A ground-state bootstrap for a spin-½ chain of period two with XYY, XX, ZX, XZ and YY terms

Each cell n ∈ ℤ has two spins ½, with Pauli matrices (Xₙ, Yₙ, Zₙ) and (X′ₙ, Y′ₙ, Z′ₙ), and

H = Σₙ [XₙY′ₙYₙ₊₁ + 1.5 X′ₙXₙ₊₁ + Z′ₙXₙ₊₁ − XₙZ′ₙ + 0.25 YₙY′ₙ].

Without a trial state, bound ⟨Z′ₙXₙ₊₁⟩ and the energy per cell, e, in every translation-invariant ground state.

Bounds are rounded outwards (lower ones down, upper ones up). Widths and percentages come from the printed bounds.

A ground state is stationary and no local operator A can lower its energy, so ⟨[H, A]⟩ = 0 and ⟨A†[H, A]⟩ ≥ 0. For example,

[H, Xₙ] = 2i(−0.25ZₙY′ₙ − Xₙ₋₁Y′ₙ₋₁Zₙ),
[H, Zₙ] = 2i(−1.5X′ₙ₋₁Yₙ − Z′ₙ₋₁Yₙ + 0.25XₙY′ₙ + YₙZ′ₙ + Xₙ₋₁Y′ₙ₋₁Xₙ − YₙY′ₙYₙ₊₁),
[H, X′ₙ] = 2i(−XₙY′ₙ − 0.25YₙZ′ₙ + Y′ₙXₙ₊₁ − XₙZ′ₙYₙ₊₁),
[H, Z′ₙ] = 2i(0.25YₙX′ₙ − 1.5Y′ₙXₙ₊₁ + XₙX′ₙYₙ₊₁).

A semidefinite program over locally translation-invariant density matrices on four spins (ordered 1, 1′, 2, …) gives only ⟨Z′ₙXₙ₊₁⟩ ≥ −1. Each line adds one equation, or the real part of one inequality, rescaled and with its strings translated to the origin. It was picked for its gain and brevity, from up to 12 violated ones tried at that step. Its value at the previous optimum and the program's new bound follow. Any last steps that gained almost nothing are left out.
- A = Y′₁: ⟨2X₁X′₁ − 2X′₁X₂ + 3Z′₁X₂⟩ = 0 (was −3.00), and now ⟨Z′ₙXₙ₊₁⟩ ≥ −0.801.

Starting afresh from ⟨Z′ₙXₙ₊₁⟩ ≤ 1:
- A = Y′₁: ⟨2X₁X′₁ − 2X′₁X₂ + 3Z′₁X₂⟩ = 0 (was 3.00), and now ⟨Z′ₙXₙ₊₁⟩ ≤ 0.801.
- A = Y′₁: ⟨2X₁Z′₁ − 3X′₁X₂ − 2Z′₁X₂⟩ ≥ 0 (was −5.00), and now ⟨Z′ₙXₙ₊₁⟩ ≤ 0.501.
- A = X′₁ − Z′₁: ⟨2X₁X′₁ + 2X₁Z′₁ − Y₁Y′₁ − 5X′₁X₂ − 5Z′₁X₂ − 4X₁Y′₁Y₂⟩ ≥ 0 (was −3.00), and now ⟨Z′ₙXₙ₊₁⟩ ≤ 0.442.
- A = Y₁X′₁: ⟨Z′₁ − 4Y₁Y′₁X₂ − 6X′₁Z₂X′₂ − 4Z′₁Z₂X′₂⟩ = 0 (was −3.54), and now ⟨Z′ₙXₙ₊₁⟩ ≤ 0.432.

Starting afresh from e ≤ 3.052:
- A = Y₁: ⟨2X₁Z′₁ − 3X′₁X₂ − 2Z′₁X₂ − 2X₁Y′₁Y₂⟩ ≥ 0 (was −6.05), and now e ≤ 0.251.
- A = X₁: ⟨Y₁Y′₁ + 4X₁Y′₁Y₂⟩ ≤ 0 (was 1.00), and now e ≤ 0.243.
- A = X′₁ + iY′₁: ⟨8X₁Z′₁ − Y₁Y′₁ − 6X′₁X₂ − 8Z′₁X₂ − 4X₁Y′₁Y₂⟩ ≥ 0 (was −1.90), and now e ≤ 0.234.

The state may be averaged over complex conjugation and over the Pauli strings that commute with H, which settles many equations. With the remaining ones that fit the window (for single strings A within it), and the inequalities of all A on k adjacent spins, the bounds are as follows. Widths are those of e, relative to the estimate |e| ≈ 2.79925 from the trial state below.

spins | k | equations | ⟨Z′ₙXₙ₊₁⟩ | e | width / |e| | time
3 | 1 | 2 | −0.801 to 0.450 | −3.089 to 0.001 | 110% | 0.05 s
4 | 1 | 7 | −0.801 to 0.420 | −3.052 to 0.001 | 109% | 0.09 s
5 | 3 | 44 | −0.735 to −0.502 | −2.8249 to −2.616 | 7.5% | 3 s

A matrix-product state of bond dimension 32 has ⟨Z′ₙXₙ₊₁⟩ = −0.7148 and proves e ≤ −2.79925. On five spins:

conditions | ⟨Z′ₙXₙ₊₁⟩
equations only | −0.762 to 0.762
equations, k = 1 | −0.762 to 0.324
equations, k = 2 | −0.751 to −0.280
equations, k = 3 | −0.735 to −0.502
e ≤ −2.79925 only | −0.810 to −0.535
equations, k = 3, e ≤ −2.79925 | −0.735 to −0.650

On five spins positivity alone gives e ≥ −2.8288, and commutators raise that to −2.8249, closing about 13% of its gap to −2.79925. Without a trial state, the best bounds are −0.735 ≤ ⟨Z′ₙXₙ₊₁⟩ ≤ −0.502 and −2.8249 ≤ e ≤ −2.616. They come from the first table's row for five spins. The programs' certificates are not printed.